Ising network of six spins with a mode that stretches two bonds

With Pauli matrices X, Y, Z, and no cut-off on the quanta, whose energy is the unit,
H = h + a†a + gV(a + a†), g = 0.8,
h = 0.25(X₁ + X₂ + X₃ + X₄ + X₅ + X₆) + 0.5(Z₁Z₂ + Z₂Z₃ + Z₂Z₄ + Z₂Z₆ + Z₃Z₄ + Z₃Z₅ + Z₄Z₅),
V = Z₂Z₆ + Z₃Z₄.
Enclose the lowest energy E.

Bounds are rounded outwards (lower ones down, upper ones up). Gaps come from the printed numbers.

h has the lowest level −2.799. With |A|² = A†A, dropping |a + gV|² leaves h − 0.64V² ≥ −4.519, where
V² = 2 + 2Z₂Z₃Z₄Z₆.
The bound ignores the commutators
C = [h, V] = −0.5i(Y₂Z₆ + Z₂Y₆ + Y₃Z₄ + Z₃Y₄),
D = [V, C] = −X₂ − X₃ − X₄ − X₆,
C†C = 1 + 0.5(X₂X₆ + X₃X₄) + 0.5(Y₂Y₃Z₄Z₆ + Y₂Z₃Y₄Z₆ + Z₂Y₃Z₄Y₆ + Z₂Z₃Y₄Y₆).

Eigenstates have ⟨[H, Va]⟩ = ⟨(C − V)a − gV²⟩ = 0. Adding cg times this and its adjoint turns the square into |a + g(1 − c)V − gcC|², and leaves h − g²[(1 + c²)V² − c(1 − c)D + c²C†C]. Its lowest level, a lower bound on E for any c, is at least −4.499 at c = 0.03, −4.491 at 0.05, −4.489 at 0.1, −4.512 at 0.15 and −4.561 at 0.2 (near the best of eleven values tried, 20 ms in all). For c = 0.1 the operator is
h − 0.6464V² + 0.0576D − 0.0064C†C = −1.2992 + 0.25(X₁ + X₅) + 0.1924(X₂ + X₃ + X₄ + X₆) + 0.5(Z₁Z₂ + Z₂Z₃ + Z₂Z₄ + Z₂Z₆ + Z₃Z₄ + Z₃Z₅ + Z₄Z₅) − 0.0032(X₂X₆ + X₃X₄) − 0.0032(Y₂Y₃Z₄Z₆ + Y₂Z₃Y₄Z₆ + Z₂Y₃Z₄Y₆ + Z₂Z₃Y₄Y₆) − 1.2928Z₂Z₃Z₄Z₆.

The adiabatic bound works with the coordinate q = (a + a†)/2 instead. The zero-point energy of an oscillator of frequency κ gives a†a ≥ (1 − κ²)q² − (1 − κ)/2, and what is left can be minimized at each q. The lowest level of h + 1.6qV is concave in q, so it lies above its chords, and its slope is at most 3.2 in size. At q = −2, −1.75, …, 2 it is at least −8.027, −7.232, −6.438, −5.647, −4.861, −4.087, −3.351, −2.857, −2.799, −3.004, −3.607, −4.347, −5.116, −5.898, −6.685, −7.475, −8.268. With κ = 0.1 the worst piece is −1.945 − 3.16q + 0.99q² − 0.45, at q ≈ 1.596, so E ≥ −4.917. A finer and wider grid gives −4.916 at κ = 0.1, and a coherent state at q = 1.5625 gives E ≤ −4.440.

Ritz gives −3.233 with 1 quantum, −3.735 with 2, −4.244 with 4 and −4.4415 with 8. From below, E ≥ x if every 64×64 pivot Fₙ = h + n − x − (n + 1)g²VFₙ₊₁⁻¹V is positive, where a completed square shows Fₙ ≥ n/2 for large n. With that and Ritz at 25 quanta, E is in [−4.4468680, −4.4468679] (0.2 s). Relative to the shift from h's level (≈ 1.65) the gaps are 4.4% (square), 2.6% (commutator) and 28% (adiabatic).

uncertified means | h | V² | D | C†C
lowest level at c = 0 | −2.10 | 3.78 | 1.28 | 1.30
at c = 0.1 | −2.03 | 3.88 | 0.92 | 1.47
Ritz state, with ⟨a†a⟩ ≈ 2.5 | −1.96 | 3.93 | 0.62 | 1.74

As g varies, with the lower bounds on the left:
g | square | commutator (c) | adiabatic (κ) | E | coherent state
0.2 | −2.830 | −2.822 (0.25) | −2.865 (0.88) | [−2.814, −2.813] | −2.799
0.4 | −2.984 | −2.946 (0.2) | −3.100 (0.45) | [−2.896, −2.895] | −2.803
0.6 | −3.512 | −3.464 (0.15) | −3.824 (0.2) | [−3.393, −3.392] | −3.367
0.8 | −4.519 | −4.489 (0.1) | −4.916 (0.1) | [−4.447, −4.446] | −4.440
1.2 | −7.639 | −7.624 (0.03) | −8.093 (0.05) | [−7.605, −7.604] | −7.603
1.6 | −12.090 | −12.081 (0.02) | −12.570 (0) | [−12.070, −12.069] | −12.066